The terms of spin 1 of g⁸ with a reversed quadrupole force: a test of Hund's first rule by pair counting

Eight electrons occupy the 18 states of one l = 4 shell, without spin–orbit coupling. With n_λ the number of pairs of orbital angular momentum λ,
H = 79 n₀ − 100 n₁ − 46 n₂ − 53 n₃ + 23 n₄ + 31 n₅ + 72 n₆ − 2 n₇ − 38 n₈,
scaled and rounded from Coulomb repulsion on a sphere's surface, with the monopole part dropped and the quadrupole part reversed. Bound E, the lowest of the 502 terms of spin 1, and compare it with the term that Hund's rules pick.

Bounds are rounded outwards (lower ones down, upper ones up), and the certificate's collected terms down. Gaps and percentages come from the printed numbers.

Hund's term ⁹G occurs once and contains the determinant with m = 4, 3, 2, 1, 0, −1, −2, −3 up. That has n₁ = 7/3, n₃ = 49/9, n₅ = 77/9 and n₇ = 35/3, so E(⁹G) = −280. Likewise m = 4, 3, 2, 1, 0 up and m = 4, 3, 2 down is a ³Y state with n₁ = 1/3, n₂ = 15/77, n₃ = 59/33, n₄ ≈ 0.973, n₅ = 206/39, n₆ = 82/33, n₇ ≈ 11.60 and n₈ ≈ 5.35, so, from the unrounded numbers, E ≤ 1.6.

Minimizing ⟨H⟩ over mean n_λ ≥ 0, under conditions that every state obeys, bounds E from below. Of the 28 pairs, spin 1 makes Y = n₁ + n₃ + n₅ + n₇ = S(S + 1)/2 + 3·8·6/8 = 19 triplets. So E ≥ −2314.0, at n₁ = 19 and n₂ = 9. The squares of the charge and spin multipoles of rank k ≤ 8 can't be negative: G_k = 8 + 2 Σ R_k n_λ ≥ 0 and G′_k = 24 + 2 (Σ_(λ odd) − 3 Σ_(λ even)) R_k n_λ ≥ 0, with the 6j symbol R_k = 9(−1)^λ{4 4 λ; 4 4 k}. With v particles unpaired (the seniority), the quasi-spin Casimir gives n₀ = (8 − v)(12 − v)/36. The levels divide into 4 with v = 2, 46 with v = 4, 188 with v = 6 and 264 with v = 8, so n₀ ≤ 5/3.

Each step imposes the violated condition that raises the bound most. Only the closest runners-up are named, and bounds come from the unrounded minima.
1. G₈ = 8 + (24310 n₀ − 19448 n₁ + 12376 n₂ − 6188 n₃ + 2380 n₄ − 680 n₅ + 136 n₆ − 17 n₇ + n₈)/12155 is −13.2 there. Imposing G₈ ≥ 0 gives E ≥ −1743.8, at n₁ = 103/15, n₂ = 9 and n₃ = 182/15. In its place, G₁ (which was −43) would give −1744.8, G₃ (which was −23) would give −1894.6 and G′₈ (which was −34) would give −1966.2.
2. G₁ = 8 − (20 n₀ + 19 n₁ + 17 n₂ + 14 n₃ + 10 n₄ + 5 n₅ − n₆ − 8 n₇ − 16 n₈)/10 is −112/3 there. Imposing G₁ ≥ 0 gives E ≥ −1224.6, at n₂ ≈ 0.395, n₃ ≈ 16.50, n₇ ≈ 2.50 and n₈ ≈ 8.61. In its place, G′₈ (which was −21) would give −1480.7.
3. G′₁ = 24 + (60 n₀ − 19 n₁ + 51 n₂ − 14 n₃ + 30 n₄ − 5 n₅ − 3 n₆ + 8 n₇ − 48 n₈)/10 is −36.4 there. Imposing G′₁ ≥ 0 gives E ≥ −1213.9, at n₁ ≈ 5.03, n₂ = 104/33, n₃ ≈ 6.19, n₇ ≈ 7.78 and n₈ = 193/33. In its place, G₄ (which was −8.0) would give −1215.3.
4. G₃ = 8 − (770 n₀ + 539 n₁ + 167 n₂ − 191 n₃ − 365 n₄ − 245 n₅ + 119 n₆ + 392 n₇ − 196 n₈)/385 is −2.28 there. Imposing G₃ ≥ 0 gives E ≥ −1177.9, at n₁ ≈ 4.01, n₂ = 104/33, n₃ ≈ 7.44, n₇ ≈ 7.55 and n₈ = 193/33.
5. G₄ = 8 + (2002 n₀ + 1001 n₁ − 299 n₂ − 949 n₃ − 467 n₄ + 581 n₅ + 721 n₆ − 784 n₇ + 196 n₈)/1001 is −0.75 there. Imposing G₄ ≥ 0 gives E ≥ −1159.9, at n₁ ≈ 4.13, n₂ = 104/33, n₃ ≈ 7.09, n₅ ≈ 0.351, n₇ ≈ 7.43 and n₈ = 193/33.
Now all 17 hold. For a certificate, subtract the conditions with rounded multipliers, collect terms, and give all 28 pairs the lowest coefficient:
H ≥ H − 32.223 G₁ − 14.657 G′₁ − 37.036 G₃ − 23.954 G₄ − 59.717 (Y − 19)
≥ 37.151 + 81.668 n₀ − 42.749 n₁ − 42.752 n₂ − 42.750 n₃ − 12.685 n₄ − 42.749 n₅ + 67.368 n₆ − 42.751 n₇ − 42.749 n₈
≥ 37.151 − 28·42.752 ≥ −1160.0. The unrounded certificate, which isn't printed, proves the stronger −1159.9.

The best S = 1 vector in 728 determinants, with n_λ ≈ 0.20, 3.81, 1.83, 4.46, 1.36, 3.96, 1.31, 6.77, 4.30, gives E ≤ −614.8. Its excess of 545.2 over −1160.0 comes from the certificate's terms (multiplier times value in the unrounded state), led by 110.12·1.31 for n₆ (26%), 23.954·5.58 for G₄ (25%), 14.657·7.50 for G′₁ (20%), 37.036·2.39 for G₃ (16%) and 30.067·1.36 for n₄ (8%). The linear program (3 ms) leaves a gap of 163% of 334.8, that vector's distance to ⁹G. For O cubic in the fermion operators, O†O + OO† ≥ 0 has no three-body part. These T1 and T2 conditions (0.1 s) raise the bound to −756.5 (gap 42%).
So −476.5 ≤ E − E(⁹G) ≤ −334.8, with the lower bound from the run with T1 and T2, whose own certificate isn't printed. The trial state proves that ⁹G isn't the ground term.

Lower and upper bounds on the lowest term of each spin, measured from ⁹G:
S | how many | linear program | + T1, T2 | at most
4 | 1 | −107.9 | −72.6 | 0.0
3 | 27 | −482.7 | −289.7 | −99.4
2 | 198 | −757.6 | −401.9 | −265.9
1 | 502 | −879.9 | −476.5 | −334.8
0 | 342 | −913.9 | −507.5 | −395.2
⁹G is the only term with S = 4, so that row is exactly 0.
These bounds leave S = 2, 1 or 0 open for the ground state.